Bounds on the magnetization curve of the spin-1 Heisenberg antiferromagnet on the doubled simple cubic lattice, J = (1, 2/3)

Spins 1 sit on the infinite doubled simple cubic lattice (two copies, or layers, joined site by site). Its 3D cell has two sites (A1, A2), and A1(1,0,0) is A1 shifted by (1,0,0) cells. Each cell's seven bonds form two symmetry classes:
class 1, J₁ = 1: A1–A1(1,0,0), A1–A1(0,1,0), A1–A1(0,0,1), A2–A2(1,0,0), A2–A2(0,1,0), A2–A2(0,0,1) (in a layer, making separate nets)
class 2, J₂ = 2/3: A1–A2 (rungs, making dimers)
H = Σ J Sᵢ·Sⱼ − h Σ Sᶻᵢ counts each bond once, with ħ = 1. Bound the ground-state energy per site e at every h ≥ 0, and the field h* at which all spins become polarized.

Decimal bounds and ranges are rounded outwards (lower ends down, upper ends up). Gaps and the trial energy's size come from the rounded bounds.

Let c₁, c₂ be the mean of ⟨S·S⟩ over each class, and m that of ⟨Sᶻ⟩. Then e = 3c₁ + (1/3)c₂ − hm. A piece with total spin T has Tᶻ ≤ T, so any rising line under its levels, plotted against T, is an operator inequality in Tᶻ. Averaged over the piece's symmetry copies, it holds for these means in any state. S₁, S₂, … are a piece's spins as listed, and a sum of spins shares its letter with its quantum number.

The bond A1–A1(1,0,0) has levels −2, −1, 1 at T = 0, 1, 2, so c₁ ≥ max[−2, 2m − 2, 4m − 3].
The bond A1–A2 likewise gives c₂ ≥ max[−2, 2m − 2, 4m − 3].
(a) On the square {A1, A1(1,1,0), A1(1,0,0), A1(0,1,0)} (opposite corners first), K = S₁+S₂, L = S₃+S₄ and T = K+L give K·L = (1/2)T(T+1) − (1/2)L(L+1) − (1/2)K(K+1). Its lowest level for each T is −6, −5, −3, 0, 4 at T = 0, 1, 2, 3, 4, and Tᶻ averages to 4m. So
  4c₁ ≥ max[−6, 4m − 6, 8m − 7, 12m − 9, 16m − 12].
(b) On the seven-arm star {A1, A2, A1(1,0,0), A1(−1,0,0), A1(0,1,0), A1(0,−1,0), A1(0,0,1), A1(0,0,−1)}, K = S₂+…+S₈ and T = S₁+K give S₁·K = (1/2)T(T+1) − (1/2)K(K+1) − 1. Its lowest level for each T is −2, −3, −4, −5, −6, −7, −8, −1, 7 at T = 0, 1, 2, 3, 4, 5, 6, 7, 8, and Tᶻ averages to 8m. So
  6c₁ + c₂ ≥ max[−8, 56m − 50, 64m − 57].

Minimizing e under these, with c₁ ≤ 1, c₂ ≤ 1 and |m| ≤ 1, gives a broken line:
h | optimal c₁, c₂ | optimal m | e ≥
0 to 1 | −3/2, 1 | 0 | −25/6
1 to 2 | −5/4, −1/2 | 1/4 | −47/12 − (1/4)h
2 to 20/3 | −31/28, −19/14 | 9/28 | −317/84 − (9/28)h
20/3 to 31/3 | −3/4, −1 | 1/2 | −31/12 − (1/2)h
31/3 to 40/3 | 0, 0 | 3/4 | −(3/4)h
above 40/3 | 1, 1 | 1 | 10/3 − h
As e is concave in h, and its slope is at least −1, only the corners need proof, each by a positive combination of the inequalities. For example:
  h = 0: e = c₁ + (1/3)(6c₁ + c₂) ≥ −3/2 − 8/3 = −25/6
  h = 20/3: e = (1/3)(c₂ − 2m) + 3(c₁ − 2m) ≥ −2/3 − 21/4 = −71/12
  h = 40/3: e = 3(c₁ − 4m) + (1/3)(c₂ − 4m) ≥ −9 − 1 = −10

Trial states give upper bounds. In the cone state the spins have azimuth 0° at A1, 180° at A2, advancing by 180°, 180° and 180° per cell along the axes, and one polar angle θ. So e ≤ −(10/3) sin²θ + (10/3) cos²θ − h cos θ, which is least at cos θ = (3/40)h, up to 1.
State 1 has all spins up: c₁ = 1, c₂ = 1 and m = 1, so e ≤ 10/3 − h.

The pieces are added one at a time below. Gaps are relative to 3.333, the size of the trial energy at h = 0. The last column is what the inequalities allow once e is at most the trial energy, before that is rounded.
h | e ≥ from bonds | with (a) | with (b) | e ≤ | gap | m over its saturated value
0 | −6.667 | −5.167 | −4.167 | −3.333 (cone) | 25% | ≤ 0.39
2 | −6.667 | −5.167 | −4.417 | −3.483 (cone) | 28% | ≤ 0.52
4 | −6.667 | −5.250 | −5.060 | −3.933 (cone) | 34% | ≤ 0.61
6 | −6.667 | −5.750 | −5.703 | −4.683 (cone) | 31% | 0.10 to 0.71
8 | −7.334 | −6.584 | −6.584 | −5.733 (cone) | 26% | 0.22 to 0.80
10 | −8.334 | −7.584 | −7.584 | −7.083 (cone) | 15% | 0.35 to 0.88
12 | −9.334 | −9.000 | −9.000 | −8.733 (cone) | 8.0% | 0.59 to 0.95

Above h = 40/3 the lower bound equals the polarized state's energy, so h* ≤ 40/3 < 13.334. The cone is lower than that state up to h = 40/3. So h* = 40/3 exactly.